Weighted clusters for the SU(3) Heisenberg model on a modulated square lattice, J = (1, 0.3)

SU(3) spins, each with three colours, sit on an infinite square lattice with a periodic pattern of couplings. Its 2D cell has three sites (A1, A2, B), and A2(−1,0) is A2 shifted by (−1,0) cells. Each cell's six bonds form two symmetry classes:
class 1, J₁ = 1: A1–A2, A1–A2(−1,0) (making chains)
class 2, J₂ = 0.3: A1–B(0,1), A1–B(−1,1), A2–B, A2–B(1,0) (making one-dimensional strands)
H = Σ J Pᵢⱼ counts each bond once. Pᵢⱼ swaps two sites' colours. Bound the ground-state energy per site, e.

Bounds are rounded outwards (lower ones down, upper ones up). Unless stated otherwise, gaps and percentages come from the printed numbers.

Let p₁, p₂ be the means of ⟨P⟩ over each class. Then e = (2/3)p₁ + 0.4 p₂. The contents of Young diagrams with at most three rows show 2p₁ + p₂ ≥ −2 on a three-arm star (A1, A2, A2(−1,0), B(0,1)) and 2p₁ + 2p₂ ≥ −2 on a four-arm star (A1, A2, A2(−1,0), B(0,1), B(−1,1)). Multiplying by 4/15 and 1/15 and summing gives e ≥ −0.6667.

Any state bounds e from above. These repeat a unit along the given cell vectors, perhaps with commuting or disjoint gates on top, so that interval arithmetic can evaluate them on the infinite lattice.
optimized unit | repeated by | e ≤
three unentangled spins | (1,0) (0,1) | 10⁻⁶
one 9-site cluster | (2,−1) (1,1) | −0.3546
one 9-site cluster joined by three 3-site gates | (2,−1) (1,1) | −0.4042

For Anderson's cluster bound, spread one cell's total couplings, 2 for p₁ and 1.2 for p₂, over the matching terms in a cluster, to make an operator W. Averaged over its symmetry copies, ⟨W⟩ = 3e in the ground state, so e ≥ λ/3 for its lowest eigenvalue λ. The weights can be tuned, and other terms added with weights that cancel over equivalent places, since neither changes that average. These are five of 38 clusters tried with tuned weights, each the best trade-off of bound and simplicity in its size range, except IV, picked as a weaker contrast:
I, a class-2 bond with three of its six neighbours: A1, B(0,1), A1(1,0), A2, A2(−1,0)
II, A1 with its four neighbours and two further sites: A1, A2, A2(−1,0), B(0,1), B(−1,1), A1(1,0), A1(−1,0)
III, A1 with its four neighbours and four further sites: A1, A2, A2(−1,0), B, B(0,1), B(−1,1), A2(−1,1), A1(1,0), A1(−1,0)
IV, B with its four neighbours and four further sites: B, A2, A1(0,−1), A2(−1,0), A1(1,−1), A1, A2(0,−1), B(1,0), B(−1,0)
V, A1 with its four neighbours and six further sites: A1, A2, A2(−1,0), B, B(0,1), B(−1,1), A2(−1,1), A1(1,0), A1(−1,0), B(1,0), B(−1,0)

The table has certified lower bounds on e, with the number of free weights in brackets. The gap is from a row's best bound to the best trial state's energy, relative to 0.7598, that state's depth below the infinite-temperature energy 16/45.
cluster | sites | bonds by class | equal weights | tuned weights | added pair terms | added three-site terms | gap | seconds
I | 5 | 3+2 | −0.6451 | −0.5703 (3) | −0.5703 (4) | −0.5703 (7) | 22% | 0.1
II | 7 | 4+4 | −0.5511 | −0.5442 (2) | −0.5290 (3) | −0.5157 (6) | 15% | 0.3
III | 9 | 4+8 | −0.6178 | −0.5196 (4) | −0.5153 (7) | −0.5120 (18) | 14% | 2
IV | 9 | 4+8 | −0.6523 | −0.5852 (1) | none free | −0.5852 (2) | 24% | 0.6
V | 11 | 4+10 | −0.5818 | −0.4950 (5) | −0.4757 (13) | not run | 9.4% | 13
On V, tuned weights close 49% of the gap from −0.5818 and added pair terms 11%. The 7 sites of II beat the 9 of IV by 0.0695.

Number the sites of V from 1 to 11. Each row's terms share its weight evenly.
for | terms | equal weight | mean in a ground state of that W | tuned weight
p₁ | 1–2, 1–3 | 1 | −0.595 | 1.488
p₁ | 2–8, 3–9 | 1 | −0.927 | 0.512
p₂ | 1–5, 1–6 | 0.24 | 0.223 | 0.392
p₂ | 2–4, 3–4 | 0.24 | −0.226 | 0.395
p₂ | 2–10, 3–11 | 0.24 | −0.007 | 0.28
p₂ | 5–7, 6–7 | 0.24 | −0.953 | 0.018
p₂ | 5–8, 6–9 | 0.24 | 0.034 | 0.115
Equal weights let p₂ be −0.953 on 5–7 but 0.223 on the equivalent 1–5. Tuning gives these two terms the weights 0.0090 and 0.20, and both means become −0.172 in a mixture of the tuned W's lowest states. For the Young diagrams [4,4,3], [5,3,3], [5,4,2], [6,3,2], [7,2,2], W's lowest levels are −1.4850, −1.4846, −1.4669, −1.4471, −1.4147, and no other sector goes below the least of them. With these rounded weights, interval Cholesky factorization proves W ≥ −1.4851, so e ≥ −0.4951. The table's −0.4950 comes from a separate certificate, with the weights tuned to seven decimals.

That optimum still tells apart operators that the lattice makes equivalent. Added terms equalize the sets (a), (b) and (c) in turn, each the best of up to four tried, using five of the eight further free weights.
set | added terms | mean just before its turn | weight
(a) | P on 1–10, 1–11 | 0.408 | 0.116
(a) | P on 2–6, 3–5 | 0.088 | −0.017
(a) | P on 4–8, 4–9 | −0.420 | −0.099
(b) | P on 1–4 | 0.854 | 0.075
(b) | P on 2–5, 3–6 | 0.777 | −0.031
(b) | P on 8–10, 9–11 | 0.493 | −0.044
(c) | P on 4–5, 4–6 | −0.181 | 0.013
(c) | P on 5–10, 6–11 | −0.280 | −0.013
The seven earlier weights are now 1.356, 0.644, 0.486, 0.374, 0.229, 0.001, 0.11. With this rounding, W ≥ −1.4281, so e ≥ −0.4761, a gain of 0.019. With unrounded weights, the three steps bring 87%, 12% and 1% of the gain. The table's −0.4757 comes from a separate certificate, with all 13 free weights tuned to seven decimals.

The best lower bound is the table's entry for V with added pair terms, whose certificate isn't printed. So −0.4757 ≤ e ≤ −0.4042, which is 0.4042 to 0.4757 below the unentangled state's 0. Diagonalizing 9 sites with periods (2,−1) (1,1) gives an uncertified −0.5110, which the lower bound rules out for the infinite lattice.
uncertified mean | optimum of cluster V | best trial state | difference × coefficient in e
p₁ | −0.5903 | −0.5941 | −0.0025
p₂ | −0.2052 | −0.0203 | 0.0740
The last column adds up to 0.0715, which is cluster V's gap.

Retuning cluster III, without added terms, at other values of J₂ gives these bounds, beside its uncertified means:
J₂ | e ≥ | p₁ | p₂
−0.3 | −0.7195 | −0.70 | 0.63
−0.1 | −0.5674 | −0.75 | 0.48
0.1 | −0.4843 | −0.74 | 0.05
0.5 | −0.6152 | −0.51 | −0.41
0.7 | −0.7320 | −0.46 | −0.45
1.1 | −0.9796 | −0.43 | −0.47
Used as a trial state at another J₂, the original ground state has energy e + ((4/3)p₂)(J₂ − 0.3), which can't be below that row's bound. Since e ≤ −0.4042, J₂ = 1.1 gives p₂ ≥ (−0.9796 + 0.4042)/(16/15) ≥ −0.540 and J₂ = 0.1 gives p₂ ≤ (−0.4843 + 0.4042)/(−4/15) ≤ 0.301.